The Neumann gap of a polyomino of 24 squares

· · · · A B · · ·
· · · · C D E · ·
· · · · F G H I J
· · · · K L M · ·
· · N O P Q R S ·
T U V · · · · · ·
W X · · · · · · ·

With ∂ψ/∂n = 0 on the boundary of these 24 unit squares, the continuum −∇² has λ₁ = 0. Bound λ₂. Where does the comparison with a graph lose?

Bounds are rounded outwards (lower ones down, upper ones up). Widths come from the printed bounds.

Let m be the mean of ψ on a square. Over adjacent pairs, Σ(m − m′)² ≤ ∫|∇ψ|², and the variance within the squares is at most ∫|∇ψ|²/π². Adding the variances between and within them gives 1/λ₂ ≤ 1/a + 1/π², where a is the gap of the squares' graph Laplacian.

Dropping BD, DG, EH, GL, HM, PQ, QR and WX leaves a tree. Join every pair of squares by its path. By Cauchy–Schwarz, 24/a is at most the largest total length of the paths through one link.

link | smaller side | sizes | each side's summed distances to it | total length
FK | ABCDEFGHIJ | 10, 14 | 21, 46 | 10×14 + 14×21 + 10×46 = 894
KP | NOPTUVWX | 8, 16 | 26, 43 | 8×16 + 16×26 + 8×43 = 888
OP | NOTUVWX | 7, 17 | 19, 59 | 7×17 + 17×19 + 7×59 = 855
NO | NTUVWX | 6, 18 | 13, 76 | 6×18 + 18×13 + 6×76 = 798
NV | TUVWX | 5, 19 | 8, 94 | 5×19 + 19×8 + 5×94 = 717
UV | TUWX | 4, 20 | 4, 113 | 4×20 + 20×4 + 4×113 = 612
CF | ABCDE | 5, 19 | 6, 70 | 5×19 + 19×6 + 5×70 = 559
KL | LMQRS | 5, 19 | 7, 65 | 5×19 + 19×7 + 5×65 = 553
FG | GHIJ | 4, 20 | 6, 71 | 4×20 + 20×6 + 4×71 = 484
GH | HIJ | 3, 21 | 3, 91 | 3×21 + 21×3 + 3×91 = 399
LM | MRS | 3, 21 | 3, 85 | 3×21 + 21×3 + 3×85 = 381
TU | TW | 2, 22 | 1, 134 | 2×22 + 22×1 + 2×134 = 334
HI | IJ | 2, 22 | 1, 112 | 2×22 + 22×1 + 2×112 = 290
MR | RS | 2, 22 | 1, 106 | 2×22 + 22×1 + 2×106 = 278
AC | AB | 2, 22 | 1, 92 | 2×22 + 22×1 + 2×92 = 250
CD | DE | 2, 22 | 1, 92 | 2×22 + 22×1 + 2×92 = 250
TW | W | 1, 23 | 0, 156 | 23 + 156 = 179
UX | X | 1, 23 | 0, 136 | 23 + 136 = 159
IJ | J | 1, 23 | 0, 134 | 23 + 134 = 157
RS | S | 1, 23 | 0, 128 | 23 + 128 = 151
AB | B | 1, 23 | 0, 114 | 23 + 114 = 137
DE | E | 1, 23 | 0, 114 | 23 + 114 = 137
LQ | Q | 1, 23 | 0, 90 | 23 + 90 = 113

So a ≥ 4/149 and λ₂ ≥ 0.0267. The full Laplacian has the diagonal (2, 2, 3, 4, 2, 3, 4, 4, 2, 1, 3, 4, 3, 2, 2, 3, 3, 3, 1, 2, 3, 2, 2, 2). With 0.0525 taken off it, the pivots are 1.95, 1.43, 2.25, 2.43, 1.54, 2.31, 2.68, 2.59, 1.56, 0.307, 2.31, 2.63, 1.40, 1.95, 1.43, 1.56, 1.09, −0.418, 3.34, 1.95, 2.43, 0.880, 1.28, 0.00012. Only R's is negative, so a > 0.0525 and λ₂ ≥ 0.0522. From above, try a bilinear ψ with these corner values:

  ·   ·   ·   · −10 −10 −10   ·   ·   ·
  ·   ·   ·   ·  −9  −9  −9  −9   ·   ·
  ·   ·   ·   ·  −8  −8  −9  −9 −10 −10
  ·   ·   ·   ·  −5  −6  −7  −8 −10 −10
  ·   ·  13  10   1  −4  −6  −7  −7   ·
 23  22  17  12   3  −3  −6  −7  −7   ·
 23  22  20  17   ·   ·   ·   ·   ·   ·
 23  22  22   ·   ·   ·   ·   ·   ·   ·

Summed from A to X, ∫|∇ψ|² = (6 + 6 + 6 + 4 + 0 + 40 + 30 + 16 + 16 + 0 + 166 + 28 + 12 + 154 + 510 + 196 + 40 + 6 + 0 + 6 + 96 + 196 + 6 + 16)/6 = 778/3, ∫ψ² = (3252 + 3252 + 2604 + 2758 + 2916 + 1660 + 2040 + 2458 + 3088 + 3600 + 520 + 1204 + 1770 + 6160 + 1776 + 118 + 832 + 1524 + 1764 + 18228 + 14808 + 9898 + 18228 + 16648)/36 = 60553/18 and ∫ψ = 1/2. Without its mean, ψ gives λ₂ ≤ 0.0771. On triangles of diameter h, Crouzeix–Raviart elements with Liu's correction, and conforming linear ones, give these lower and upper bounds:

h | edges | lower | upper | width/upper | time
1 | 161 | 0.0599 | 0.0765 | 22% | 10 ms
1/2 | 610 | 0.0638 | 0.0704 | 9.4% | 30 ms
1/4 | 2372 | 0.0656 | 0.0682 | 3.8% | 50 ms
1/8 | 9352 | 0.0663 | 0.0674 | 1.6% | 0.5 s (also bounding λ₃ to λ₆)

Test each step on an accurate normalized trial state, of energy 0.06684 (uncertified). Its Σ(m − m′)² is 0.0537, which is 80% of that energy. Its means carry 99.5% of the norm, and their Rayleigh quotient on the graph is 0.0540, against a ≈ 0.0525. The largest jumps in m are 0.12 at OP, 0.11 at NO, 0.071 at NV and 0.069 at UV.